Certified correlations of a spin-½ Heisenberg strip with two sites and two triangles per cell

Each cell n ∈ ℤ has spins aₙ and bₙ of length ½ (ħ = 1), and

H = Σₙ [aₙ·bₙ + bₙ·aₙ₊₁ + aₙ·aₙ₊₁ + aₙ·aₙ₊₂].

Bound the mean of O = aₙ·bₙ₊₂, averaged over n, in every ground state, and then other correlations.

Bounds are rounded outwards (lower ones down, upper ones up). Widths come from the printed bounds.

The spectrum of O runs from −0.75 to 0.25. A matrix-product state of bond dimension χ = 48 has energy at most U = −0.9134 per cell. A ground state of H is a trial state for H + tΣₙO, so if that operator's energy is at least L(t), then t⟨O⟩ ≥ L(t) − U.

For t = 0.5, that operator is the sum of the translates of

K = 0.05 a₁·b₁ + 0.15 a₂·b₂ + 0.8 a₃·b₃ + 0.05 b₁·a₂ + 0.6 b₂·a₃ + 0.35 b₃·a₄ + 0.1 a₁·a₂ + 0.45 a₂·a₃ + 0.45 a₃·a₄ + 0.75 a₁·a₃ + 0.25 a₂·a₄ + 0.5 a₁·b₃.

The sectors of K begin at −1.111 for total spin ½, −1.060 for 3/2, −0.732 for 5/2 and 1.125 for 7/2. So ⟨O⟩ ≥ (−1.111 + 0.9134)/0.5 ≥ −0.396.

Averaged over translations, any state's density matrix on the consecutive sites a₁, b₁, a₂, b₂, a₃, b₃, a₄, b₄, a₅, b₅ (written a₁…b₅) has equal marginals on its first and last eight spins. Minimizing the energy over all such matrices, at round values of t picked with hindsight from the optimization below, gives:

t | L(t) | ⟨O⟩
−10 | −3.406 | ≤ 0.250
−5 | −2.159 | ≤ 0.250
−2 | −1.413 | ≤ 0.250
0.2 | −0.9378 | ≥ −0.122
0.5 | −0.952 | ≥ −0.078
1 | −1.100 | ≥ −0.187

With t optimized for each side, and shown rounded, the interval closes as follows. Each row rests on separate certificates, which are not printed. At infinite t, H drops out, which leaves a bound on O alone, such as an end of its spectrum. Widths are fractions of the operator's spectral range.

best cluster tried of each length, by L(0) | L(0) | best t (lower, upper) | ⟨O⟩ | width | time
a₁…b₃ | −1.128 | 0.575, −∞ | −0.638 to 0.25 | 89% | 0.07 s
a₁…a₄ | −1.104 | 0.563, −∞ | −0.286 to 0.25 | 54% | 0.09 s
a₁…b₄ | −1.104 | 0.58, −∞ | −0.222 to 0.25 | 47% | 0.1 s
a₁…a₅ | −0.967 | 0.272, −16 | −0.146 to 0.25 | 40% | 0.3 s
a₁…b₅ | −0.958 | 0.38, −4.0 | −0.069 to 0.249 | 32% | 1 s

Without any U, a₁…b₅ allows −0.75 to 0.25; with U = −0.603 (χ = 1), −0.492 to 0.25; with U = −0.795 (χ = 2), −0.284 to 0.25; with U = −0.885 (χ = 4), −0.134 to 0.25; with U = −0.899 (χ = 8), −0.104 to 0.25.

The same method bounds other means. The last two columns, from the density matrix that gives L(0) and from the trial state, are uncertified.

operator | spectral range | proved on a₁…b₅ | width | at L(0) | trial state
aₙ·bₙ | 1 | −0.607 to −0.021 | 59% | −0.296 | −0.301
bₙ·aₙ₊₁ | 1 | −0.609 to −0.023 | 59% | −0.306 | −0.301
aₙ·aₙ₊₁ | 1 | −0.123 to 0.080 | 20% | −0.024 | −0.024
aₙ·aₙ₊₂ | 1 | −0.423 to −0.199 | 22% | −0.331 | −0.288
bₙ·bₙ₊₁ | 1 | −0.130 to 0.104 | 23% | −0.009 | −0.005
aₙ·bₙ₊₁ | 1 | −0.006 to 0.244 | 25% | 0.165 | 0.146
bₙ·bₙ₊₂ | 1 | −0.422 to −0.024 | 40% | −0.325 | −0.264
aₙ·bₙ₊₂ | 1 | −0.069 to 0.249 | 32% | 0.144 | 0.126
aₙ·aₙ₊₃ | 1 | −0.316 to 0.176 | 49% | 0.003 | 0.011

The signs of ⟨aₙ·aₙ₊₁⟩, ⟨bₙ·bₙ₊₁⟩, ⟨aₙ·bₙ₊₁⟩, ⟨aₙ·bₙ₊₂⟩ and ⟨aₙ·aₙ₊₃⟩ stay open.